Quantum free energy of an octic well at T = 1

With ħ and Boltzmann's constant 1, H = p²/2 + V on the whole line, and V = (1/4)x⁸. Bound F = −T ln Z, where Z = tr e^(−H/T).

Bounds are rounded outwards (lower ones down, upper ones up), and the gaps between them come from the printed numbers, unless stated otherwise.

Take a Gaussian state centred at 0 with variances 2/7 in x and 4/3 in p. By Wick, ⟨x⁸⟩ = 240/343, so ⟨H⟩ = 2/3 + 60/343 = 866/1029. The variances' product is (n + ½)² = 8/21, and that Bose occupation n gives the entropy S = (n + 1)ln(n + 1) − n ln n ≈ 0.3751. Any state has ⟨H⟩ − TS ≥ F (Gibbs–Bogoliubov), so F ≤ 0.4665.

Oscillator states |n⟩ of frequency 9/4 have ⟨H⟩ ≈ 0.042676n⁴ + 0.085353n³ + 0.21338n² + 1.2957n + 0.62651, whose lowest values are 0.627, 2.264, 5.437, 12.195, 25.611. By Peierls's inequality their Boltzmann factors sum to at most Z, so all those with n ≤ 39 together give F ≤ 0.4420.

From below, V = (125/216)x² − 625/1728 + P with P = ((1/4)x⁴ + (5/12)x² + 25/48)(x² − 5/6)² ≥ 0. Dropping P lowers every level, and leaves a harmonic well with floor −625/1728 and ω² = 125/108. The floor plus T ln(2 sinh(ω/2T)), about −0.36169 + 0.12086, gives F ≥ −0.2409.

Golden–Thompson, tr e^(A+B) ≤ tr e^A e^B, puts F above its classical value: Z ≤ √(T/2π) ∫e^(−V/T). The first factor is 0.39894, and interval arithmetic puts the integral at most 2.2399, so F ≥ 0.1125. Keeping ω²x²/2 with the kinetic energy, for ω = 3/2, Mehler's kernel gives Z ≤ √(ω/(2π sinh(ω/T))) ∫exp((κx² − V)/T) with κ = ω²/2 − Tω tanh(ω/2T) ≈ 0.1723. The first factor is 0.33484, and with κ unrounded the integral is at most 2.4251, so F ≥ 0.2082.

Jensen's inequality for paths about their centroid (Feynman–Hibbs) smears V with variance 1/(12T) = 1/12 into (1/4)x⁸ + (7/12)x⁶ + (35/96)x⁴ + (35/576)x² + 35/27648. The same formula then bounds Z from below, with an integral of at least 1.74639, so F ≤ 0.3614. Binding paths to their centroid with frequency ω = 5/2 (Feynman–Kleinert) cuts the variance to v = (T/ω²)(u coth u − 1) ≈ 0.0757702, where u = ω/2T, and adds T ln(sinh u/u) − ω²v/2 ≈ 0.011277. The potential is then about 0.25x⁸ + 0.5304x⁶ + 0.3014x⁴ + 0.04568x² + 0.01214. Unrounded, it gives an integral of at least 1.76835, so F ≤ 0.3489.

Another split, picked for its gap in a larger basis, is V = (729/125)x² − 19683/2500 + P with P = ((1/4)x⁴ + (9/10)x² + 243/100)(x² − 9/5)². Now keep P, and let Π project on the harmonic well's lowest states. The levels of ΠHΠ bound F from above. Replacing P by the smaller PΠ(ΠPΠ)⁻¹ΠP (Bazley–Fox) bounds it from below, and changes only finitely many harmonic levels, so the rest sum exactly. Gaps are relative to the estimated mean energy above V's minimum, Δ ≈ 0.869.
states | F ≥ | F ≤ | gap/Δ | time
2 | −0.507 | 0.714 | 141% | <0.01 s
4 | 0.301 | 0.357 | 6.4% | <0.01 s
6 | 0.309 | 0.342 | 3.8% | <0.01 s
8 | 0.3198 | 0.3251 | 0.61% | <0.01 s
12 | 0.32153 | 0.32228 | 0.086% | <0.01 s
16 | 0.32183 | 0.32197 | 0.016% | <0.01 s
24 | 0.3218727 | 0.3218767 | 0.00046% | <0.01 s
With 12 states the first levels lie in [0.5333, 0.5338], [2.069, 2.072], [4.455, 4.463], [7.53, 7.57], [11.20, 11.29]. With the first split, 12 states would leave an unrounded gap of 8.8% of Δ. That split's harmonic bound beats the first row's lower bound.

These are the bounds on F over a range of temperatures, with each simple method's parameters chosen anew.
T | harmonic: F ≥ | classical: F ≥ | Mehler: F ≥ | 24 states | Gaussian: F ≤ | Peierls: F ≤ | Hibbs: F ≤ | Kleinert: F ≤
4 | −4.611 | −3.016 | −2.950 | [−2.854, −2.853] | −2.174 | −2.499 | −2.846 | −2.847
2 | −1.402 | −0.642 | −0.562 | [−0.456, −0.455] | −0.138 | −0.256 | −0.438 | −0.442
1 | −0.241 | 0.112 | 0.208 | [0.321, 0.322] | 0.467 | 0.442 | 0.362 | 0.349
1/2 | 0.135 | 0.272 | 0.391 | [0.510, 0.511] | 0.592 | 0.590 | 0.605 | 0.558
1/4 | 0.224 | 0.244 | 0.389 | [0.533, 0.534] | 0.602 | 0.602 | 0.942 | 0.595